A sum of squares for a p-wave superconductor on a triangle with a tail

The c are fermion operators, and n = c†c. The number of particles is free. Enclose the lowest eigenvalue E₀ of
  (a) H = n₁ + n₂ + 2n₃ + n₄ + (c₂c₁ + c₃c₁ + c₃c₂ + c₄c₃ − c†₁c₂ − c†₁c₃ − c†₂c₃ − c†₃c₄ + h.c.)
  (b) H = n₁ + n₂ + n₄ + (2c₂c₁ + c₃c₁ + c₃c₂ + c₄c₃ − 3c†₁c₂ − 3c†₁c₃ − 3c†₂c₃ + 2c†₃c₄ + h.c.)

Bounds are rounded outwards (lower ones down, upper ones up). Unless stated otherwise, percentages come from the rounded numbers as printed.

(a) The aim is to write the energy as a constant plus squares A†A, whose means cannot be negative. H is unchanged by complex conjugation. Average the ground state over the group that this generates, and write ≃ between operators that then have equal means. Then H ≃ n₁ + n₂ + 2n₃ + n₄ + 2c₂c₁ + 2c₃c₁ + 2c₃c₂ + 2c₄c₃ − 2c†₁c₂ − 2c†₁c₃ − 2c†₂c₃ − 2c†₃c₄. Take
  A₁ = 2c₂ − 10c₃ + 9c₄ + c†₁ + c†₂ − 3c†₃ − 4c†₄
    A₁†A₁ = 27 − n₁ + 3n₂ + 91n₃ + 65n₄ − (2c₂c₁ − 10c₃c₁ + 9c₄c₁ − 4c₃c₂ + 17c₄c₂ − 67c₄c₃ + c†₁c₂ − 3c†₁c₃ − 4c†₁c₄ + 17c†₂c₃ − 22c†₂c₄ + 102c†₃c₄ + h.c.) ≃ 27 − n₁ + 3n₂ + 91n₃ + 65n₄ − 4c₂c₁ + 20c₃c₁ − 18c₄c₁ + 8c₃c₂ − 34c₄c₂ + 134c₄c₃ − 2c†₁c₂ + 6c†₁c₃ + 8c†₁c₄ − 34c†₂c₃ + 44c†₂c₄ − 204c†₃c₄
  A₂ = 4c₁ − 4c₃ − c₄ + 2c†₁ + 3c†₂ + 2c†₃
    A₂†A₂ = 17 + 12n₁ − 9n₂ + 12n₃ + n₄ + (12c₂c₁ + 16c₃c₁ + 2c₄c₁ + 12c₃c₂ + 3c₄c₂ + 2c₄c₃ − 6c†₁c₂ − 20c†₁c₃ − 4c†₁c₄ − 6c†₂c₃ + 4c†₃c₄ + h.c.) ≃ 17 + 12n₁ − 9n₂ + 12n₃ + n₄ + 24c₂c₁ + 32c₃c₁ + 4c₄c₁ + 24c₃c₂ + 6c₄c₂ + 4c₄c₃ − 12c†₁c₂ − 40c†₁c₃ − 8c†₁c₄ − 12c†₂c₃ + 8c†₃c₄
  A₃ = 5c₁ − 11c₂ + 3c₃ + 2c₄ + 2c†₁ − c†₃
    A₃†A₃ = 5 + 21n₁ + 121n₂ + 8n₃ + 4n₄ + (22c₂c₁ − 11c₃c₁ − 4c₄c₁ + 11c₃c₂ + 2c₄c₃ − 55c†₁c₂ + 17c†₁c₃ + 10c†₁c₄ − 33c†₂c₃ − 22c†₂c₄ + 6c†₃c₄ + h.c.) ≃ 5 + 21n₁ + 121n₂ + 8n₃ + 4n₄ + 44c₂c₁ − 22c₃c₁ − 8c₄c₁ + 22c₃c₂ + 4c₄c₃ − 110c†₁c₂ + 34c†₁c₃ + 20c†₁c₄ − 66c†₂c₃ − 44c†₂c₄ + 12c†₃c₄
Let W = A₁†A₁ + 5A₂†A₂ + A₃†A₃, and compare it with the energy term by term:
operator | coefficient in W | in 80H
c†₁c₂ | −2 + 5·(−12) − 110 = −172 | −160
c†₁c₃ | 6 + 5·(−40) + 34 = −160 | −160
c†₂c₃ | −34 + 5·(−12) − 66 = −160 | −160
c†₃c₄ | −204 + 5·8 + 12 = −152 | −160
c₂c₁ | −4 + 5·24 + 44 = 160 | 160
c₃c₁ | 20 + 5·32 − 22 = 158 | 160
c₃c₂ | 8 + 5·24 + 22 = 150 | 160
c₄c₃ | 134 + 5·4 + 4 = 158 | 160
n₁ | −1 + 5·12 + 21 = 80 | 80
n₂ | 3 + 5·(−9) + 121 = 79 | 80
n₃ | 91 + 5·12 + 8 = 159 | 160
n₄ | 65 + 5 + 4 = 74 | 80
c†₂c₄ | 44 − 44 = 0 | 0
c₄c₂ | −34 + 5·6 = −4 | 0
c₄c₁ | −18 + 5·4 − 8 = −6 | 0
c†₁c₄ | 8 + 5·(−8) + 20 = −12 | 0
1 | 27 + 5·17 + 5 = 117 | 0
So 80H ≃ W − 117 + n₂ + n₃ + 6n₄ + 2c₃c₁ + 6c₄c₁ + 10c₃c₂ + 4c₄c₂ + 2c₄c₃ + 12c†₁c₂ + 12c†₁c₄ − 8c†₃c₄. As ⟨W⟩ ≥ 0 and products of n's have means in [0, 1] and the other terms in [−½, ½], E₀ ≥ (−117 − 1 − 3 − 5 − 2 − 1 − 6 − 6 − 4)/80 = −29/16 = −1.8125.

For an upper bound, take the state (unnormalized; a ket lists its sites' occupations, and its own creation operators stand in the order of those sites):
  7|0000⟩ − 3|1100⟩ − 3|1010⟩ − 2|1001⟩ − 2|0110⟩ − 2|0101⟩ − 3|0011⟩ + |1111⟩ on sites 1, 2, 3 and 4, with ⟨c†₁c₂⟩ = ⟨c†₃c₄⟩ = 10/89, ⟨c†₁c₃⟩ = 0, ⟨c†₂c₃⟩ = 15/89, ⟨c₂c₁⟩ = ⟨c₄c₃⟩ = −24/89, ⟨c₃c₁⟩ = −19/89, ⟨c₃c₂⟩ = −16/89, ⟨n₁⟩ = ⟨n₃⟩ = 23/89, ⟨n₂⟩ = ⟨n₄⟩ = 18/89
This gives −4·(10/89) − 2·(15/89) = −70/89 from the hopping, 4·(−24/89) + 2·(−19/89) + 2·(−16/89) = −166/89 from the pairing and 3·(23/89) + 2·(18/89) = 105/89 from the site terms. So ⟨H⟩ = −131/89 ≤ −1.4719.

Hence −1.8125 ≤ E₀ ≤ −1.4719, a gap of 13% of the energy that the trial state gains by hopping and pairing (2.652). Numerically (uncertified) E₀ ≈ −1.4977, so the lower bound has 92% of the slack. Of the unrounded lower bound's slack in the ground state, in shares rounded to add up, the squares in turn hold 2%, 1%, 3%, and the leftover terms 94%.

(b) Average as before. Then H ≃ n₁ + n₂ + n₄ + 4c₂c₁ + 2c₃c₁ + 2c₃c₂ + 2c₄c₃ − 6c†₁c₂ − 6c†₁c₃ − 6c†₂c₃ + 4c†₃c₄. Take
  A₁ = 5c†₁ + 4c†₂ + 6c†₃ − 2c†₄
    A₁†A₁ = 81 − 25n₁ − 16n₂ − 36n₃ − 4n₄ − (20c†₁c₂ + 30c†₁c₃ − 10c†₁c₄ + 24c†₂c₃ − 8c†₂c₄ − 12c†₃c₄ + h.c.) ≃ 81 − 25n₁ − 16n₂ − 36n₃ − 4n₄ − 40c†₁c₂ − 60c†₁c₃ + 20c†₁c₄ − 48c†₂c₃ + 16c†₂c₄ + 24c†₃c₄
  A₂ = 2c₁ + 6c₂ − 8c₃ − 4c₄ + 2c†₂ + 3c†₃ − 2c†₄
    A₂†A₂ = 17 + 4n₁ + 32n₂ + 55n₃ + 12n₄ + (4c₂c₁ + 6c₃c₁ − 4c₄c₁ + 34c₃c₂ − 4c₄c₂ + 28c₄c₃ + 12c†₁c₂ − 16c†₁c₃ − 8c†₁c₄ − 54c†₂c₃ − 20c†₂c₄ + 38c†₃c₄ + h.c.) ≃ 17 + 4n₁ + 32n₂ + 55n₃ + 12n₄ + 8c₂c₁ + 12c₃c₁ − 8c₄c₁ + 68c₃c₂ − 8c₄c₂ + 56c₄c₃ + 24c†₁c₂ − 32c†₁c₃ − 16c†₁c₄ − 108c†₂c₃ − 40c†₂c₄ + 76c†₃c₄
  A₃ = 9c₁ − 6c₂ − 2c₃ − c₄ + 3c†₁ + 4c†₂ + 2c†₃
    A₃†A₃ = 29 + 72n₁ + 20n₂ + n₄ + (54c₂c₁ + 24c₃c₁ + 3c₄c₁ − 4c₃c₂ + 4c₄c₂ + 2c₄c₃ − 66c†₁c₂ − 24c†₁c₃ − 9c†₁c₄ + 4c†₂c₃ + 6c†₂c₄ + 2c†₃c₄ + h.c.) ≃ 29 + 72n₁ + 20n₂ + n₄ + 108c₂c₁ + 48c₃c₁ + 6c₄c₁ − 8c₃c₂ + 8c₄c₂ + 4c₄c₃ − 132c†₁c₂ − 48c†₁c₃ − 18c†₁c₄ + 8c†₂c₃ + 12c†₂c₄ + 4c†₃c₄
Let W = 5A₁†A₁ + 3A₂†A₂ + 3A₃†A₃:
operator | in W | in 90H
c†₁c₂ | 5·(−40) + 3·24 + 3·(−132) = −524 | −540
c†₁c₃ | 5·(−60) + 3·(−32) + 3·(−48) = −540 | −540
c†₂c₃ | 5·(−48) + 3·(−108) + 3·8 = −540 | −540
c†₃c₄ | 5·24 + 3·76 + 3·4 = 360 | 360
c₂c₁ | 3·8 + 3·108 = 348 | 360
c₃c₁ | 3·12 + 3·48 = 180 | 180
c₃c₂ | 3·68 + 3·(−8) = 180 | 180
c₄c₃ | 3·56 + 3·4 = 180 | 180
n₁ | 5·(−25) + 3·4 + 3·72 = 103 | 90
n₂ | 5·(−16) + 3·32 + 3·20 = 76 | 90
n₄ | 5·(−4) + 3·12 + 3 = 19 | 90
c†₁c₄ | 5·20 + 3·(−16) + 3·(−18) = −2 | 0
c†₂c₄ | 5·16 + 3·(−40) + 3·12 = −4 | 0
n₃ | 5·(−36) + 3·55 = −15 | 0
c₄c₁ | 3·(−8) + 3·6 = −6 | 0
c₄c₂ | 3·(−8) + 3·8 = 0 | 0
1 | 5·81 + 3·17 + 3·29 = 543 | 0
So 90H ≃ W − 543 − 13n₁ + 14n₂ + 15n₃ + 71n₄ + 12c₂c₁ + 6c₄c₁ − 16c†₁c₂ + 2c†₁c₄ + 4c†₂c₄. Thus E₀ ≥ (−543 − 13 − 6 − 3 − 8 − 1 − 2)/90 = −32/5 = −6.4.

For an upper bound, take the state:
  5|1000⟩ + 5|0100⟩ + 6|0010⟩ − 2|0001⟩ − 2|1110⟩ + |1101⟩ − |0111⟩ on sites 1, 2, 3 and 4, with ⟨c†₁c₂⟩ = 25/96, ⟨c†₁c₃⟩ = ⟨n₂⟩ = 31/96, ⟨c†₂c₃⟩ = ⟨n₁⟩ = 5/16, ⟨c†₃c₄⟩ = ⟨c₂c₁⟩ = −7/48, ⟨c₃c₁⟩ = 5/48, ⟨c₃c₂⟩ = −1/12, ⟨c₄c₃⟩ = −5/96, ⟨n₄⟩ = 1/16
This gives −6·(25/96) − 6·(31/96) − 6·(5/16) + 4·(−7/48) = −143/24 from the hopping, 4·(−7/48) + 2·(5/48) + 2·(−1/12) + 2·(−5/96) = −31/48 from the pairing and 5/16 + 31/96 + 1/16 = 67/96 from the site terms. So ⟨H⟩ = −189/32 ≤ −5.9062.

Hence −6.4 ≤ E₀ ≤ −5.9062, a gap of 7.5% of the energy that the trial state gains by hopping and pairing (6.604). Numerically E₀ ≈ −5.9364, so the lower bound has 94% of the slack. The squares hold 4%, 2%, 5%, and the leftover terms 89%.